Ground state of 4 logarithmic charges on the half-line x > −3 beside 2 fixed charges

4 classical unit charges move on the half-line x > −3, with the pair energy −ln|x − x′|. Each also has the energy U(x) = x − 3 ln|x + 3| − ln|x|, from a uniform field, a charge 3 fixed at −3 and a charge 1 fixed at 0. Find the lowest energy E₀, and how many charges lie on each side of 0.

Bounds, including the cost of any other n, are rounded outwards (lower ones down, upper ones up). Gaps come from the printed bounds.

With the order fixed, and the number n of charges left of 0, every term is convex, so the energy lies above its tangent plane and a stationary point is that sector's minimum. Following Stieltjes, let y = Π(x − x_i). The force on x_i from the other mobile charges is y″/(2y′), and must equal U′ = 1 − 3/(x + 3) − 1/x. So (x² + 3x)y″ + (−2x² + 2x + 6)y′ vanishes at all 4 zeros of y, and is a multiple of y. The leading power fixes the factor as −8x + λ, with λ still free.

Moving −8xy to the left leaves a tridiagonal eigenvalue problem for λ:
1 ↦ 8x
x ↦ 6x² + 2x + 6
x² ↦ 4x³ + 6x² + 18x
x³ ↦ 2x⁴ + 12x³ + 36x²
x⁴ ↦ 20x⁴ + 60x³
The leading minors of λ minus this matrix, by the three-term recursion, are
λ
λ² − 2λ − 48
λ³ − 8λ² − 144λ + 288
λ⁴ − 20λ³ − 192λ² + 2304λ + 3456
λ⁵ − 40λ⁴ + 88λ³ + 7104λ² − 25344λ − 103680

The last has 5 real roots. Each gives a y with a different n, as isolating its zeros in interval arithmetic shows, so every sector is covered. Σx and E use the unrounded zeros.
λ | Σx | zeros | n | E, at least
−11.969 | 15.984 | 0.807, 2.387, 4.694, 8.097 | 0 | −18.3167
−2.481 | 11.241 | −1.642, 1.581, 3.934, 7.368 | 1 | −20.321200
6.59 | 6.705 | −1.941, −0.938, 3.023, 6.56 | 2 | −19.7848
17.377 | 1.311 | −2.142, −1.357, −0.532, 5.342 | 3 | −16.6319
30.483 | −5.241 | −2.295, −1.655, −0.957, −0.334 | 4 | −10.3245
Each sector attains its E, so −20.321200 ≤ E₀ ≤ −20.321199, with n = 1. Any other n costs at least 0.53 more. For n = 1, y ≈ x⁴ − 11.24x³ + 25.70x² + 31.12x − 75.25.

Cluster bounds, for comparison. Averaging over all subsets of m charges, E is 12/(m(m − 1)) times the mean energy of a subset in the weaker field tU, with t = (m − 1)/3. The same equation gives a subset's minimum. The last column is the gap per pair, relative to the unit coupling.
m | t | best positions | minimum | factor | lower bound | gap
2 | 1/3 | −1.56, 5.213 | −3.86425 | 6 | −23.186 | 48%
3 | 2/3 | −1.62, 2.376, 6.61 | −10.71684 | 2 | −21.434 | 19%